Positive operators on two qubits: is AB + BA ≥ 0?

X, Y, Z are Pauli matrices, and a string is a product of them. Show that A and B are nonnegative, and decide whether AB + BA ≥ 0, as it would be for numbers.
  (a) A = 5 + 4Z₁ − X₂; B = 7 − 4Z₁X₂ − 4Z₁Z₂ − Y₁Y₂
  (b) A = 3 − Z₁ − 2X₂; B = 7 + Z₁X₂ + 4Z₁Z₂ + 2Y₁Y₂
  (c) A = 3 − Z₁ + 2X₂; B = 6 − 3Z₁X₂ − 3Z₁Z₂ + Y₁Y₂
  (d) A = 4 − Z₁ − 3X₂; B = 10 + Z₁X₂ + 4Z₁Z₂ − 4Y₁Y₂

Bounds are rounded outwards (lower ones down, upper ones up).

(a) A sum Σ aP of mutually anticommuting strings squares to Σ a², so it is at least −√(Σ a²). Splitting the terms into such groups,
  4Z₁ − X₂ ≥ −5 (term by term)
and A ≥ 0. Likewise
  −4Z₁X₂ − 4Z₁Z₂ ≥ −√(16 + 16) = −4√2
  −Y₁Y₂ ≥ −1
and B ≥ 6 − 4√2 ≥ 0.34. If A and B commuted, that would settle it. But AB − BA = 8iX₁Y₂ − 8iZ₁Y₂ + 2iY₁Z₂.

Anticommuting pairs drop out of the symmetric product: AB + BA = 70 − 46X₂ − 32Z₂ + 64Z₁ − 40Z₁X₂ − 40Z₁Z₂ − 10Y₁Y₂. The question is whether M = AB + BA = 70 + 2H is nonnegative, where H = −23X₂ − 16Z₂ + 32Z₁ − 20Z₁X₂ − 20Z₁Z₂ − 5Y₁Y₂.

Take the state (unnormalized, with Z = 1 on ↑):
  2|↑↑⟩ + |↑↓⟩ − 2|↓↑⟩ − 7|↓↓⟩ on sites 1 and 2, with ⟨Z₁⟩ = −24/29, ⟨X₂⟩ = 16/29, ⟨Z₂⟩ = −21/29, ⟨Y₁Y₂⟩ = 12/29, ⟨Z₁X₂⟩ = −12/29, ⟨Z₁Z₂⟩ = 24/29
This gives ⟨H⟩ = −23·(16/29) − 16·(−21/29) + 32·(−24/29) − 20·(−12/29) − 20·(24/29) − 5·(12/29) = −1100/29 ≤ −37.9310. Then ⟨M⟩ = 70 + 2·(−1100/29) = −170/29 ≤ −5.8620, so the inequality is false. M's least eigenvalue (uncertified) is about −6.190.

(b) Grouping the terms,
  −Z₁ − 2X₂ ≥ −3 (term by term)
and A ≥ 0. Likewise
  Z₁X₂ + 4Z₁Z₂ ≥ −√(1 + 16) = −√17
  2Y₁Y₂ ≥ −2
and B ≥ 5 − √17 ≥ 0.87. But AB − BA = 4iX₁Y₂ + 16iZ₁Y₂ − 8iY₁Z₂.

Now AB + BA = 42 − 30X₂ − 8Z₂ − 18Z₁ + 6Z₁X₂ + 24Z₁Z₂ + 12Y₁Y₂. The question is whether M = AB + BA = 42 + 2H is nonnegative, where H = −15X₂ − 4Z₂ − 9Z₁ + 3Z₁X₂ + 12Z₁Z₂ + 6Y₁Y₂.

Take the state:
  3|↑↑⟩ + 7|↑↓⟩ − 3|↓↑⟩ − |↓↓⟩ on sites 1 and 2, with ⟨Z₁⟩ = ⟨X₂⟩ = 12/17, ⟨Z₂⟩ = −8/17, ⟨Y₁Y₂⟩ = −9/17, ⟨Z₁X₂⟩ = 9/17, ⟨Z₁Z₂⟩ = −12/17
This gives ⟨H⟩ = −15·(12/17) − 4·(−8/17) − 9·(12/17) + 3·(9/17) + 12·(−12/17) + 6·(−9/17) = −427/17 ≤ −25.1176. Then ⟨M⟩ = 42 + 2·(−427/17) = −140/17 ≤ −8.2352, so the inequality is false. M's least eigenvalue is about −8.417.

(c) Grouping the terms,
  −Z₁ + 2X₂ ≥ −3 (term by term)
and A ≥ 0. Likewise
  −3Z₁X₂ − 3Z₁Z₂ ≥ −√(9 + 9) = −3√2
  Y₁Y₂ ≥ −1
and B ≥ 5 − 3√2 ≥ 0.75. But AB − BA = 2iX₁Y₂ + 12iZ₁Y₂ + 4iY₁Z₂.

Now AB + BA = 36 + 30X₂ + 6Z₂ − 24Z₁ − 18Z₁X₂ − 18Z₁Z₂ + 6Y₁Y₂. The question is whether M = AB + BA = 36 + 6H is nonnegative, where H = 5X₂ + Z₂ − 4Z₁ − 3Z₁X₂ − 3Z₁Z₂ + Y₁Y₂.

Take the state:
  6|↑↑⟩ − 2|↑↓⟩ − |↓↑⟩ + 2|↓↓⟩ on sites 1 and 2, with ⟨Z₁⟩ = ⟨Z₁Z₂⟩ = 7/9, ⟨X₂⟩ = −28/45, ⟨Z₂⟩ = 29/45, ⟨Y₁Y₂⟩ = ⟨Z₁X₂⟩ = −4/9
This gives ⟨H⟩ = 5·(−28/45) + 29/45 − 4·(7/9) − 3·(−4/9) − 3·(7/9) − 4/9 = −316/45 ≤ −7.0222. Then ⟨M⟩ = 36 + 6·(−316/45) = −92/15 ≤ −6.1333, so the inequality is false. M's least eigenvalue is about −6.195.

(d) Grouping the terms,
  −Z₁ − 3X₂ ≥ −4 (term by term)
and A ≥ 0. Likewise
  Z₁X₂ + 4Z₁Z₂ ≥ −√(1 + 16) = −√17
  −4Y₁Y₂ ≥ −4
and B ≥ 6 − √17 ≥ 1.87. But AB − BA = −8iX₁Y₂ + 24iZ₁Y₂ + 24iY₁Z₂.

Now AB + BA = 80 − 62X₂ − 8Z₂ − 26Z₁ + 8Z₁X₂ + 32Z₁Z₂ − 32Y₁Y₂. The question is whether M = AB + BA = 80 + 2H is nonnegative, where H = −31X₂ − 4Z₂ − 13Z₁ + 4Z₁X₂ + 16Z₁Z₂ − 16Y₁Y₂.

Take the state:
  3|↑↑⟩ + 6|↑↓⟩ + 3|↓↑⟩ + |↓↓⟩ on sites 1 and 2, with ⟨Z₁⟩ = 7/11, ⟨X₂⟩ = 42/55, ⟨Z₂⟩ = −19/55, ⟨Y₁Y₂⟩ = ⟨Z₁X₂⟩ = 6/11, ⟨Z₁Z₂⟩ = −7/11
This gives ⟨H⟩ = −31·(42/55) − 4·(−19/55) − 13·(7/11) + 4·(6/11) + 16·(−7/11) − 16·(6/11) = −2601/55 ≤ −47.2909. Then ⟨M⟩ = 80 + 2·(−2601/55) = −802/55 ≤ −14.5818, so the inequality is false. M's least eigenvalue is about −14.946.